A two-dimensional donor with Rashba and Dresselhaus couplings, in an in-plane Zeeman field

In effective atomic units, H = ½p² + ½σ_xp_y − 2.5σ_yp_x − 0.25σ_x − 1/r, with Pauli matrices σ. The Rashba and Dresselhaus constants are 1.5 and −1, with x along [110]. Enclose E, the lowest level with even parity under x → −x combined with σ_x, in the 2D continuum.

Bounds, including intermediate ones, are rounded outwards (lower ones down, upper ones up). Gaps and percentages come from the printed numbers.

Without the attraction, H₀ has the lowest band ½p² − √((½p_y − 0.25)² + (2.5p_x)²). At its minimum the spin makes an angle with the field whose cosine is 1/24, and the energy is E₀ = −2.5²/2 − 0.25²/12 = −601/192. Below, a label (m, spin) stands for its normalized projection on the mirror sector, so that m = 0 with ↑ has the spinor (|↑⟩ + |↓⟩)/√2.

Absorbing the coupling into a matrix gauge field costs at most (0.25 + 6.25)/2, so the diamagnetic inequality gives E ≥ −2 − 3.25 − 0.25 = −5.5. Giving 0.22p² to the attraction puts its lowest level in this sector, n = 1/2, at −2/0.44. Then the band of H₀ − 0.22p² starts at −2.5²/1.12 − 0.56·0.25²/12 ≥ −5.584. Together, E ≥ −10.130. From above, the trial function e^(−λr) with n, m, spin = 1/2, 0, ↑ has ⟨H⟩ = 0.5λ² − 2λ − 0.25, and λ = 2 gives E ≤ −2.25.

To prove E ≥ ε, show that H − ε has no negative eigenvalue. For a share t of the kinetic energy, write H − ε = [t(p² + λ²)/2 − 1/r] + W. The bracket is diagonal in the Sturmians, which are Coulomb functions with the common exponent λ and ⟨1/r⟩ = 1. Its entries are tλn − 1, with n = radial nodes + |m| + ½, so only the first few are negative. If W ≥ 0, then W ≥ WP(PWP)⁻¹PW for any projector P (Aronszajn), and with P on a few Sturmians that leaves a finite matrix. For one function φ, with w = ⟨s, Wφ⟩ on each Sturmian s, the determinant changes sign, so that one negative eigenvalue is lifted, if ⟨φ, Wφ⟩ + Σw²/(tλn − 1) < 0. Sturmians left out of a table have w = 0.

Take t = 0.33, λ = 3.5 and ε = −6.7. Then the band of H₀ − 0.165p² starts at −2.5²/1.34 − 0.67·0.25²/12 ≥ −4.66767. That is at least ε + tλ²/2 = −4.67875, so W ≥ 0. For the single Sturmian φ with n, m, spin = 1/2, 0, ↑,
  Wφ = [1.1725/r + 0.575 + ½σ_xp_y − 2.5σ_yp_x − 0.25σ_x]φ.
The table has each operator's element between s and φ at λ = 1. By scaling, w is their sum with the weights 0.575/3.5 ≈ 0.16429, 0.5, −2.5 and −0.25/3.5 ≈ −0.071429, plus 1.1725 for s = φ.
s (n, m, spin) | overlap | σ_xp_y | σ_yp_x | σ_x | w | tλn − 1 | w²/(tλn − 1)
1/2, 0, ↑ | 1/2 | 0 | 0 | 1/2 | 1.219 | −0.4225 | −3.517
3/2, 0, ↑ | −1/2 | 0 | 0 | −1/2 | −0.04643 | 0.7325 | 0.0029
3/2, 1, ↑ | 0 | √2/4 | √2/4 | 0 | −0.7071 | 0.7325 | 0.6826
3/2, 1, ↓ | 0 | √2/4 | −√2/4 | 0 | 1.061 | 0.7325 | 1.537
The last column and ⟨φ, Wφ⟩ = 1.219 add up to −0.076 < 0. That lifts the bracket's only negative entry, so E ≥ −6.7.

A mixture φ = Σ c·s does better, at t = 0.21, λ = 4 and ε = −5.9. Then the band of H₀ − 0.105p² starts at −2.5²/1.58 − 0.79·0.25²/12 ≥ −3.95982. That covers ε + tλ²/2 = −4.22. With ⟨X⟩ for ⟨s, Xφ⟩ at λ = 4,
  w = ⟨s, Wφ⟩ = 3.16·n·c − 2.1⟨1⟩ + 0.5⟨σ_xp_y⟩ − 2.5⟨σ_yp_x⟩ − 0.25⟨σ_x⟩.
s (n, m, spin) | c | ⟨1⟩ | ⟨σ_xp_y⟩ | ⟨σ_yp_x⟩ | ⟨σ_x⟩ | w | tλn − 1 | w²/(tλn − 1)
1/2, 0, ↑ | 15 | 2.0000 | −0.35355 | 1.7678 | 2.0000 | 14.404 | −0.58 | −357.72
3/2, 0, ↑ | −1 | −2.2500 | 0 | 0 | −2.2500 | 0.54750 | 0.26 | 1.15
3/2, 1, ↑ | 2 | 0.75000 | 5.3033 | 5.3033 | −1.1250 | −2.4204 | 0.26 | 22.532
3/2, 1, ↓ | −3 | −1.1250 | 5.3033 | −5.3033 | 0.75000 | 3.8649 | 0.26 | 57.452
5/2, 0, ↑ | 0 | 0.250000 | 0.353553 | −1.76777 | 0.250000 | 4.0087 | 1.1 | 14.609
5/2, 1, ↑ | 0 | −0.43301 | −0.61237 | −0.61237 | 0.64952 | 1.9717 | 1.1 | 3.5342
5/2, 1, ↓ | 0 | 0.64952 | −0.61237 | 0.61237 | −0.43301 | −3.0928 | 1.1 | 8.6958
5/2, 2, ↑ | 0 | 0 | −2.5981 | −2.5981 | 0 | 5.1962 | 1.1 | 24.546
5/2, 2, ↓ | 0 | 0 | 1.73205 | −1.73205 | 0 | 5.1962 | 1.1 | 24.546
Here Σ cw = 199.1 and the last column sums to −200.7. Their total is negative, so E ≥ −5.9.

Now P takes all Sturmians with n ≤ N. The upper bound is Rayleigh–Ritz's in the same shells, with its own λ, and both are checked in interval arithmetic.
N | functions | λ | t | lower | upper | gap/binding | seconds, given λ
1/2 | 1 | 3.5 | 0.33 | −6.7 | −2.2 | 2.1 | 0.009
3/2 | 4 | 3.5 | 0.25 | −5.71 | −4.46 | 0.60 | 0.009
5/2 | 9 | 3.5 | 0.22 | −5.39 | −5.01 | 0.18 | 0.009
9/2 | 25 | 3 | 0.24 | −5.242 | −5.213 | 0.014 | 0.01
13/2 | 49 | 3 | 0.24 | −5.22988 | −5.2279 | 9.4e-4 | 0.01
19/2 | 100 | 3 | 0.243 | −5.229113 | −5.229084 | 1.4e-5 | 0.03
27/2 | 196 | 3 | 0.24 | −5.229102116 | −5.229102016 | 4.8e-8 | 0.04
The binding energy obeys 2.098893682 ≤ E₀ − E ≤ 2.098893783, and relative gaps use its lower end. The earlier lower bounds fall short of the best upper one by 13% (diamagnetic inequality), 233% (shared kinetic energy), 70% (one-function projection) and 32% (mixture).

Perturbation theory from −2 adds −0.25 at first order, and −3.25 (|m| = 1) at second order. Its total, −5.500, is below the best lower bound by 13% of the binding energy.

Keeping only the lowest angular momenta, at N = 19/2 and the same λ, with t searched afresh:
max abs(m) | its weight in ψ at N = 27/2 (uncertified) | lower | upper
0 | 0.5482 | −6.8 | −2.2
1 | 0.3299 | −5.67 | −4.63
2 | 0.0919 | −5.37 | −5.09
3 | 0.0226 | −5.258 | −5.197
4 | 0.0056 | −5.2368 | −5.2211

The best Ritz function's moments (uncertified), with the first trial's in brackets, are ⟨1/r⟩ ≈ 4.16 (4.00), ⟨r⟩ ≈ 0.479 (0.500), ⟨σ_xp_y⟩ ≈ −0.152 (0), ⟨σ_yp_x⟩ ≈ 2.43 (0) and ⟨σ_x⟩ ≈ 0.302 (1.00).

Varying the Zeeman field:
Zeeman field | E₀ | binding at least | at most
0 | −3.125 | 2.0345 | 2.0346
0.125 | −2401/768 | 2.0665 | 2.0666
0.25 | −601/192 | 2.0988 | 2.0989
0.5 | −151/48 | 2.1644 | 2.1645
1 | −77/24 | 2.2975 | 2.2976

The sector's lowest level of H + gσ_x is concave in g, and its slope is the mean ⟨σ_x⟩. So the chords between lower bounds at ±g and E ≤ −5.229102016 enclose that mean.
g | lower at g | lower at −g | mean ≥ | ≤
0.07 | −5.208440146 | −5.250674656 | 0.295 | 0.309
0.007 | −5.226994816 | −5.231218521 | 0.3010 | 0.3024
0.0008 | −5.228860821 | −5.229343530 | 0.30149 | 0.30190